Two-sided Dirac bounds for a quark with scalar confinement

In the continuum in three dimensions (ħ = c = 1, unit mass), the radial Dirac equations are G′ + κG/r = (1 + S + E − V)F and F′ − κF/r = (1 + S − E + V)G, with V = −0.6e^(−r)/r and S = 2r^(3/2). The less singular solution is taken at r = 0. Bound the lowest level above −1 for κ = −1, κ = −2 and κ = 1. Errors are relative to E.

Bounds are rounded outwards (lower ones down, upper ones up). Errors come from the printed numbers.

Eliminating F shows that Q = ∫[(G′ + κG/r)²/(1 + S + E − V) + (1 + S − E + V)G²] dr vanishes on an eigenfunction. Its denominator is positive for E > −1, as V ≤ S. Completing the square with any guess y(r) for −F/G gives Q ≥ ∫(1 + y²)(L − E)G² dr, where L = V + ((1 + S)(1 − y²) + y′ − 2κy/r)/(1 + y²). So E ≥ inf L. Since Q falls as E rises, any G with Q < 0 at a trial energy puts a level below it (Talman's minimax). Averages are taken in G². From a simple start, and with coefficients from convex optimization, each step adds the term that does best and can be rounded and proved in interval arithmetic, with near ties going to the shorter formula. A few of the others, picked by rank, are compared with it, using unrounded and uncertified optima. The tables give L at a few radii, the lower bound's error, and the time to round and prove it. Errors are measured from the middle of a validated node count's interval.

Take κ = −1.
1. With y = 0.5, L = V + (0.75(1 + S) + 1/r)/1.25 ≥ 1.88, tightest at r ≈ 0.45.
2. Adding r/(4 + r²) removes 95% of the error. That gain would be 94% as large with r/√(4 + r²) and 35% with r/(0.2 + r). With y = 1/3 + 1.4r/(4 + r²), y′ + 2y/r = 2/(3r) + 1.4(12 + r²)/(4 + r²)² and L ≥ 2.127, tightest at r ≈ 0.65.
3. Adding r/√(4 + r²) removes 82% of the error. That gain would be 85% as large with r/(1 + r²) and 52% with r/(0.05 + r). With y = 1/3 + 0.64r/(4 + r²) + 0.3693r/√(4 + r²), y′ + 2y/r = 2/(3r) + 0.64(12 + r²)/(4 + r²)² + 0.7386(6 + r²)/(4 + r²)^(3/2) and L ≥ 2.1378, tightest at r ≈ 0.39 and 0.95.
4. Adding r/(0.04 + r²) removes 42% of the error. That gain would be 91% as large with e^(−20r) and 24% with 1/(0.5 + r). With y = 1/3 + 0.74r/(4 + r²) + 0.3228r/√(4 + r²) − 0.0007r/(0.04 + r²), y′ + 2y/r = 2/(3r) + 0.74(12 + r²)/(4 + r²)² + 0.6456(6 + r²)/(4 + r²)^(3/2) − 0.0175(3 + 25r²)/(1 + 25r²)² and L ≥ 2.1388, tightest at r ≈ 0.29 and 0.86.
A node count gives 2.14016 < E < 2.14017.
step | L(0.09) | L(0.28) | L(0.54) | L(0.86) | L(1) | error | time
1 | 3.43 | 2.02 | 1.91 | 2.19 | 2.38 | 12% | 20 ms
2 | 2.175 | 2.142 | 2.129 | 2.135 | 2.153 | 0.62% | 0.1 s
3 | 2.1642 | 2.1395 | 2.1387 | 2.1381 | 2.1380 | 0.11% | 0.2 s
4 | 2.1414 | 2.1390 | 2.1399 | 2.1388 | 2.1400 | 0.064% | 0.4 s
G = r e^(−2.7r) has ⟨V + S⟩ ≈ −0.22636 and ⟨2.7²/(3.197 + S − V)⟩ ≈ 1.42266, whose sum is below 1.197, so E ≤ 2.197 (2.7%). G = r e^(−3.31√(r² + 0.16)) has ⟨V + S⟩ ≈ −0.11202 and ⟨(3.31r/√(0.16 + r²))²/(3.181 + S − V)⟩ ≈ 1.29249, whose sum is below 1.181, so E ≤ 2.181 (1.9%). The Schrödinger equation gives about 3.452, rest mass included, which these bounds exclude even without the node count.

Take κ = −2.
1. With y = 0.45, L = V + (0.7975(1 + S) + 1.8/r)/1.2025 ≥ 3.14, tightest at r ≈ 0.76.
2. Adding r/√(4 + r²) removes 97% of the error. That gain would be 90% as large with r/(4 + r²). With y = 0.176 + 0.7176r/√(4 + r²), y′ + 4y/r = 0.704/r + 2.8704(5 + r²)/(4 + r²)^(3/2) and L ≥ 3.3865, tightest at r ≈ 0.66 and 1.6.
3. Adding r/(1 + r²) removes 92% of the error. That gain would be 97% as large with r e^(−5r). With y = 0.154 + 0.716r/√(4 + r²) + 0.04317r/(1 + r²), y′ + 4y/r = 0.616/r + 2.864(5 + r²)/(4 + r²)^(3/2) + 0.04317(5 + 3r²)/(1 + r²)² and L ≥ 3.39288, tightest at r ≈ 0.48 and 1.0.
A node count gives 3.393463 < E < 3.393464.
step | L(0.3) | L(0.54) | L(0.81) | L(1.1) | L(2) | error | time
1 | 4.39 | 3.31 | 3.15 | 3.37 | 5.12 | 7.5% | 20 ms
2 | 3.4598 | 3.3897 | 3.3885 | 3.3912 | 3.3958 | 0.21% | 0.1 s
3 | 3.39483 | 3.39295 | 3.39317 | 3.39293 | 3.4392 | 0.017% | 0.2 s
G = r² e^(−3.1r) has ⟨V + S⟩ ≈ 1.0426 and ⟨3.1²/(4.53 + S − V)⟩ ≈ 1.4753, whose sum is below 2.53, so E ≤ 3.53 (4.0%). G = r² e^(−9.12√(r² + 6.25)) has ⟨V + S⟩ ≈ 1.112332 and ⟨(9.12r/√(6.25 + r²))²/(4.3977 + S − V)⟩ ≈ 1.285262, whose sum is below 2.3977, so E ≤ 3.3977 (0.12%).

Take κ = 1.
1. With y = −0.5, L = V + (0.75(1 + S) + 1/r)/1.25 ≥ 1.88, tightest at r ≈ 0.45.
2. Adding e^(−2r) removes 95% of the error. That gain would be 92% as large with r/√(1 + r²). With y = 0.4 − 2.5e^(−2r), y′ − 2y/r = −0.8/r + (5/r + 5)e^(−2r) and L ≥ 3.291, tightest at r ≈ 0.31 and 0.89.
3. Adding r e^(−5r) removes 59% of the error. That gain would be 78% as large with e^(−10r). With y = 0.5 − 3.32e^(−2r) + 4.5r e^(−5r), y′ − 2y/r = −1/r + 6.64(1 + r)e^(−2r)/r − 4.5(1 + 5r)e^(−5r) and L ≥ 3.339, tightest at r ≈ 0.42 and 1.1.
A node count gives 3.3730 < E < 3.3731.
step | L(0.1) | L(0.33) | L(0.64) | L(1) | error | time
1 | 3.21 | 1.94 | 1.97 | 2.38 | 44% | 20 ms
2 | 4.056 | 3.299 | 3.333 | 3.308 | 2.4% | 0.1 s
3 | 3.506 | 3.352 | 3.377 | 3.351 | 1.0% | 0.2 s
G = r² e^(−3.4r) has ⟨V + S⟩ ≈ 0.76374 and ⟨(3/r − 3.4)²/(4.433 + S − V)⟩ ≈ 1.66915, whose sum is below 2.433, so E ≤ 3.433 (1.8%).

Without the node counts, the best bounds above put E(−2) − E(−1) between 1.211 and 1.259, and E(1) − E(−2) between −0.059 and 0.041, which leaves the sign of this spin–orbit splitting open.